Blume–Emery–Griffiths model on the hcp lattice, with J₁, J₁′, J₂, J₃, K₁ and D

The infinite hcp lattice consists of the integer points (x, y, z) with x − y ≡ 0 mod 3 for even z and x − y ≡ 1 mod 3 for odd z, with metric R² = x² + xy + y² + 2z². Each site has a spin S = 0 or ±1, and H = Σ J SᵢSⱼ + Σ K Sᵢ²Sⱼ² + Σ D Sᵢ², counting each pair once, with couplings labelled by symmetry class.

class | R² | example | pairs per site
1 | 3 | (0,0,0) to (1,1,0), Δz = 0 | 3
1′ | 3 | (0,0,0) to (1,0,1), Δz = ±1 | 3
2 | 6 | (0,0,0) to (0,2,1) | 3
3 | 8 | (0,0,0) to (0,0,2) | 1

Bound the ground-state energy per site, E₀, for (J₁, J₁′, J₂, J₃, K₁, D) = (3, 1, 1, 1, 1, 3), (6, 6, 2, 2, −1, 1), (3, −2, −2, 1, 2, 2) and (3, 1, 1, 1, 3, 1).

With spatial averages Q = ⟨S²⟩, C = ⟨SᵢSⱼ⟩ and X = ⟨Sᵢ²Sⱼ²⟩, the energy per site is E = 3J₁C₁ + 3J₁′C₁′ + 3J₂C₂ + J₃C₃ + 3K₁X₁ + DQ. An inequality that holds in every state of a small cluster can be averaged over all the cluster's symmetry images. That makes it a linear constraint on these moments in any configuration, periodic or not. Below, a, b, c, … are the values on a cluster's sites, in order, and brackets give the classes of their pairs. Each step adds a constraint that the last optimum violates, and minimizes E again. The steps were picked from a wider search, with the final certificate known.

For (3, 1, 1, 1, 1, 3), E = 3Q + 9C₁ + 3C₁′ + 3C₂ + C₃ + 3X₁. Term by term, E ≥ −16 at the moments (Q, C₁, C₁′, C₂, C₃, X₁) = (0, −1, −1, −1, −1, 0).
On the pair a (0,0,0), b (1,1,0) [in class 1], ab + a²b² ≥ 0 in all 3² states, so L₁ = C₁ + X₁ ≥ 0. It was −1 at the last optimum; now linear programming gives E ≥ −13 at (0, −1, −1, −1, −1, 1).
On the sites of L₁, a² + b² − 2a²b² ≥ 0 in all 3² states, so L₂ = Q − X₁ ≥ 0. It was −1; now E ≥ −10 at (1, −1, −1, −1, −1, 1).
On the 5-site cluster a (0,0,0), b (1,0,1), c (−1,1,1), d (0,2,1), e (0,0,2), add these lines, whose means follow the arrows:
  2(a² + d² + e²) + b² + c² → 8Q
  3(bd + cd) + 2bc → 8C₁
  3(ab + ac + be + ce) → 12C₁′
  4(ad + de) → 8C₂
  4ae → 4C₃
Over 3⁵ states the least sum is 0, so L₃ = 2Q + 2C₁ + 3C₁′ + 2C₂ + C₃ ≥ 0. It was −6; now E ≥ −4 at (1, −1, 1/3, −1, 1, 1).
On the regular tetrahedron a (2,−1,0), b (0,0,0), c (1,1,0), d (1,0,1) [ab, ac, bc in class 1; ad, bd, cd in 1′], a² + b² + c² + 2ab + 2ac − ad + 2bc − bd − cd ≥ 0 in all 3⁴ states, so L₄ = Q + 2C₁ − C₁′ ≥ 0. It was −4/3; now E ≥ −2 at (1, −1, −1, 1, 1, 1).
On a (0,0,0), b (1,1,0), c (−1,2,0), d (1,0,1), e (0,2,1), add:
  3(ab + ac + bc) + de → 10C₁
  2(ad + bd + be + ce) → 8C₁′
  2(ae + cd) → 4C₂
  a²b² + a²c² + b²c² + d²e² → 4X₁
Over 3⁵ states the least sum is −2, so L₅ = 1 + 5C₁ + 4C₁′ + 2C₂ + 2X₁ ≥ 0. It was −4; now E ≥ −12/11 at (1, −3/11, 5/11, −1, −9/11, 3/11).
On the triangular bipyramid a (1,0,−1), b (2,−1,0), c (0,0,0), d (1,1,0), e (1,0,1), add:
  2(b² + c² + d²) + a² + e² → 8Q
  4(bc + bd + cd) → 12C₁
  −3(ab + ac + ad + be + ce + de) → −18C₁′
  2ae → 2C₃
Over 3⁵ states the least sum is 0, so L₆ = 4Q + 6C₁ − 9C₁′ + C₃ ≥ 0. It was −28/11; now E ≥ −2/3 at (1/6, 0, 1/6, −5/6, 5/6, 0).
The certificate is E + 2/3 = (5/3)L₁ + (5/6)L₃ + (2/3)L₄ + (2/3)L₅ + (1/6)L₆, in which no term is negative. From above, a search of periodic cells suggests S = −1 where 4x + 3z ≡ 0, 1, 3, 10 mod 12; S = +1 for 4, 6, 7, 9; otherwise S = 0 (12-site cell). Per cell SᵢSⱼ sums to −12 over 36, 0 over 36, 0 over 36 and −8 over 12 pairs, and the moments are (2/3, −1/3, 0, 0, −2/3, 1/3), so E₀ = −2/3.
Relative to the ordering energy (a uniformly random configuration’s energy minus this one’s), 10/3 + 2/3 = 4, the gap went 383%, 308%, 233%, 83%, 33%, 11%, 0, and dropping one constraint reopens it to 12% (L₁), 40% (L₃), 5.7% (L₄), 33% (L₅) or 11% (L₆). The simpler choice of S = −1 where x + y − z ≡ 0 mod 3; S = +1 for 1; otherwise S = 0 (6-site cell) has moments (2/3, −1/3, 0, 0, −1/3, 1/3), so the certificate's nonzero terms are L₃ = 1/3 and L₆ = 1/3, and it lies (5/6)·(1/3) + (1/6)·(1/3) = 1/3 above the lower bound.

For (6, 6, 2, 2, −1, 1), E = Q + 18C₁ + 18C₁′ + 6C₂ + 2C₃ − 3X₁. With L₁ to L₆, E ≥ −94/5 at (1, −1/5, −1, 1, −3/5, 1).
On (0,0,0), (1,1,0), (1,0,1) [ab in 1; ac, bc in 1′], a² + b² + ab + ac + bc − a²b² ≥ 0 in all 3³ states, so L₇ = 2Q + C₁ + 2C₁′ − X₁ ≥ 0. It was −6/5; now E ≥ −16 at (1, −3/5, −1/5, 2/5, −1, 1).
On (0,0,0), (1,1,0), (−1,2,0) [all pairs in class 1], 2a² + 2b² + 2c² + 3ab + 3ac + 3bc − a²b² − a²c² − b²c² ≥ 0 in all 3³ states, so L₈ = 2Q + 3C₁ − X₁ ≥ 0. It was −4/5; now E ≥ −74/5 at (1, −2/5, −2/5, 1/2, −1, 4/5).
On the sites of L₁, −a² − b² + a²b² ≥ −1 in all 3² states, so L₉ = 1 − 2Q + X₁ ≥ 0. It was −1/5; now E ≥ −44/3 at (1, −1/3, −1/3, 0, −1/3, 1).
On the sites of L₅, add:
  a² + c² + d² + e² → 4Q
  ab + ac + bc + de → 4C₁
  ad + bd + be + ce → 4C₁′
  ae + cd → 2C₂
  −(a²c² + d²e²) → −2X₁
Over 3⁵ states the least sum is 0, so L₁₀ = 2Q + 2C₁ + 2C₁′ + C₂ − X₁ ≥ 0. It was −1/3; now E ≥ −14 at (1, −1/3, −1/3, 1/3, −1, 1).
On (0,0,0), (1,0,1), (0,0,2) [ab, bc in 1′; ac in 3], ab + ac + bc ≥ −1 in all 3³ states, so L₁₁ = 1 + 2C₁′ + C₃ ≥ 0. It was −2/3; now E ≥ −38/3 at (1, −1/3, −1/3, 1/3, −1/3, 1).
On the sites of L₆, add:
  2(b² + c² + d²) → 6Q
  3(bc + bd + cd) → 9C₁
  3(ab + ac + ad + be + ce + de) → 18C₁′
  3ae → 3C₃
  −(b²c² + b²d² + c²d²) → −3X₁
Over 3⁵ states the least sum is −3, so L₁₂ = 1 + 2Q + 3C₁ + 6C₁′ + C₃ − X₁ ≥ 0. It was −4/3; now E ≥ −82/7 at (1, −1/3, −1/21, −5/21, −5/7, 1).
On the sites of L₃, add:
  2d² + b² + c² → 4Q
  2(bc + bd + cd) → 6C₁
  2(ab + ac + be + ce) → 8C₁′
  2(ad + de) → 4C₂
  2ae → 2C₃
  −(b²d² + c²d²) → −2X₁
Over 3⁵ states the least sum is −2, so L₁₃ = 1 + 2Q + 3C₁ + 4C₁′ + 2C₂ + C₃ − X₁ ≥ 0. It was −8/21; now E ≥ −34/3 at (1, −1/3, −1/9, −1/9, −1/3, 1).
The certificate is E + 34/3 = (4/3)L₈ + (13/3)L₉ + 4L₁₀ + L₁₂ + L₁₃ + 5(1 − Q). Take S = −1 where 2x − z ≡ 0, 1, 3 mod 6; otherwise S = +1 (6-site cell). Per cell SᵢSⱼ sums to −6 over 18, −2 over 18, −2 over 18 and −2 over 6 pairs, which matches the optimum, so E₀ = −34/3.
Relative to the ordering energy, −2/3 + 34/3 = 32/3, the gap went 70%, 44%, 33%, 31%, 25%, 13%, 3.6%, 0, and dropping one constraint reopens it to 6.3% (L₈), 6.3% (L₉), 13% (L₁₀), 13% (L₁₂) or 3.6% (L₁₃). For general couplings the multipliers are (3J₁ − 2J₁′ − 2J₂ + J₃)/3 on L₈, (3J₁ + J₁′ + J₂ − 2J₃ + 9K₁)/3 on L₉, J₁′ + J₂ − 2J₃ on L₁₀, (J₁′ − 2J₂)/2 on L₁₂, (2J₂ + 2J₃ − J₁′)/2 on L₁₃ and −6K₁ − D on (1 − Q). Varying J₂ alone, the proof holds for 1 ≤ J₂ ≤ 3. Below 1 the structure is beaten by S = −1 where y + 2z ≡ 0, 1 mod 4; otherwise S = +1 (8-site cell), with moments (1, −1/3, −1/3, 1/3, 1, 1).

For (3, −2, −2, 1, 2, 2), E = 2Q + 9C₁ − 6C₁′ − 6C₂ + C₃ + 6X₁. With L₁ to L₁₃, E ≥ −20/3 at (1/2, 0, 1/9, 1, −1, 0).
On (0,0,0), (1,1,0), (0,2,1) [ab in 1; bc in 1′; ac in 2], the integer N = a+b−2c has ⟨N⟩ = 0 and ⟨N²⟩ = 6Q + 2C₁ − 4C₁′ − 4C₂, so N(N−1) ≥ 0 gives L₁₄ = 3Q + C₁ − 2C₁′ − 2C₂ ≥ 0. It was −13/18; now E ≥ −83/15 at (2/3, −1/3, −1/45, 77/90, −13/15, 1/3).
On (0,0,0), (0,2,1), (0,0,2) [ab, bc in 2; ac in 3], a² + 2b² + c² − 3ab + 2ac − 3bc ≥ 0 in all 3³ states, so L₁₅ = 2Q − 3C₂ + C₃ ≥ 0. It was −21/10; now E ≥ −18/5 at (3/5, −1/5, 1/5, 3/5, 3/5, 1/5).
On the regular octahedron a (0,0,0), b (1,1,0), c (−1,2,0), d (1,0,1), e (−1,1,1), f (0,2,1) [ab, ac, bc, de, df, ef in 1; ad, ae, bd, bf, ce, cf in 1′; af, be, cd in 2], N = d+e+f−a−b−c has ⟨N⟩ = 0 and ⟨N²⟩ = 6Q + 12C₁ − 12C₁′ − 6C₂, so N(N−1) ≥ 0 gives L₁₆ = Q + 2C₁ − 2C₁′ − C₂ ≥ 0. It was −4/5; now E ≥ −3/2 at (1/2, 0, 1/6, 1/6, −1/2, 0).
On the sites of L₈, −a² − b² − c² + a²b² + a²c² + b²c² ≥ −1 in all 3³ states, so L₁₇ = 1 − 3Q + 3X₁ ≥ 0. It was −1/2; now E ≥ −1 at (1/3, 0, 1/9, 1/9, −1/3, 0).
The certificate is E + 1 = 3L₁ + L₁₅ + 3L₁₆ + L₁₇. Take S = −1 at (0,0,0), (0,2,1); S = +1 at (0,3,0), (2,1,1); otherwise S = 0, with periods (0,0,2), (2,2,0), (−2,4,0) (8-site cell). Per cell SᵢSⱼ sums to −4 over 24, −4 over 24, 12 over 24 and 4 over 8 pairs, and the moments are (1/2, −1/6, −1/6, 1/2, 1/2, 1/6), so E₀ = −1.
Relative to the ordering energy, 4 + 1 = 5, the gap went 113%, 91%, 52%, 10%, 0, and dropping one constraint reopens it to 11% (L₁), 40% (L₁₅), 49% (L₁₆) or 10% (L₁₇). The simpler choice of S = 0 everywhere has moments (0, 0, 0, 0, 0, 0), so the certificate's nonzero term is L₁₇ = 1, and it lies 1 above the lower bound.

For (3, 1, 1, 1, 3, 1), E = Q + 9C₁ + 3C₁′ + 3C₂ + C₃ + 9X₁. With L₁ to L₁₇, E ≥ −5/4 at (1/3, 0, 5/24, −11/12, 13/24, 0).
On (0,0,0), (0,2,1) [in class 2], a² + b² + 2ab ≥ 0 in all 3² states, so L₁₈ = Q + C₂ ≥ 0. It was −7/12; now E ≥ −2/3 at (1/3, 0, −1/12, −1/3, 1/4, 0).
On the sites of L₃, add:
  4d² + 2(a² + e²) → 8Q
  3(bd + cd) + bc → 7C₁
  2(ab + ac + be + ce) → 8C₁′
  6(ad + de) → 12C₂
  4ae → 4C₃
  b²c² + b²d² + c²d² → 3X₁
Over 3⁵ states the least sum is 0, so L₁₉ = 8Q + 7C₁ + 8C₁′ + 12C₂ + 4C₃ + 3X₁ ≥ 0. It was −1; now E ≥ −1/2 at (1/3, 0, −1/6, −1/6, 1/6, 0).
On the regular octahedron a (0,0,0), b (1,1,0), c (−1,2,0), d (1,0,1), e (−1,1,1), f (0,2,1), add:
  a² + b² + c² + d² + e² + f² → 6Q
  2(ab + ac + bc + de + df + ef) → 12C₁
  2(ad + ae + bd + bf + ce + cf) → 12C₁′
  2(af + be + cd) → 6C₂
Over 3⁶ states the least sum is 0, so L₂₀ = Q + 2C₁ + 2C₁′ + C₂ ≥ 0. It was −1/6; now E ≥ −4/9 at (1/3, 0, −1/9, −1/9, −1/9, 0).
On the sites of L₃, add:
  2(a² + e²) → 4Q
  bc + bd + cd → 3C₁
  2(ab + ac + be + ce) → 8C₁′
  2(ad + de) → 4C₂
  4ae → 4C₃
  b²c² + b²d² + c²d² → 3X₁
Over 3⁵ states the least sum is 0, so L₂₁ = 4Q + 3C₁ + 8C₁′ + 4C₂ + 4C₃ + 3X₁ ≥ 0. It was −4/9; now E ≥ −5/12 at (1/3, 0, −1/12, −1/6, 0, 0).
On a (1,0,−1), b (2,−1,0), c (0,0,0), d (3,0,0), e (1,1,0), f (−1,2,0), g (1,0,1), add:
  2(a² + g²) − 2(b² + c² + e²) → −2Q
  de + ef → 2C₁
  2(ae + eg) → 4C₁′
  2(ad + af + dg + fg) → 8C₂
  4ag → 4C₃
  2(b²c² + b²d² + b²e² + c²e² + c²f²) + d²e² + e²f² → 12X₁
Over 3⁷ states the least sum is −2, so L₂₂ = 1 − Q + C₁ + 2C₁′ + 4C₂ + 2C₃ + 6X₁ ≥ 0. It was −1/6; now E ≥ −5/14 at (2/7, 0, −1/14, −1/7, 0, 0).
The certificate is E + 5/14 = (13/2)L₁ + (3/56)L₁₉ + (6/7)L₂₀ + (1/56)L₂₁ + (5/14)L₂₂ + (1/7)X₁. Take S = −1 where 2x − z ≡ 0 mod 6; S = +1 for 1; otherwise S = 0 (6-site cell). Per cell SᵢSⱼ sums to 0 over 18, −2 over 18, −2 over 18 and 0 over 6 pairs, and the moments are (1/3, 0, −1/9, −1/9, 0, 0), so −5/14 ≤ E₀ ≤ −1/3. The gap, (3/56)·(4/9) = 1/42, comes from L₁₉ = 4/9. The search did not close it.
Relative to the ordering energy, 14/3 + 1/3 = 5, the gap went 18%, 6.7%, 3.3%, 2.2%, 1.7%, 0.48%, and dropping one constraint widens it to 21% (L₁), 1.3% (L₁₉), 3.3% (L₂₀), 0.61% (L₂₁) or 1.7% (L₂₂). The simpler choice of S = 0 everywhere has moments (0, 0, 0, 0, 0, 0), so the certificate's nonzero term is L₂₂ = 1, and it lies (5/14)·1 = 5/14 above the lower bound.

The searches whose results were kept took 0.4 s.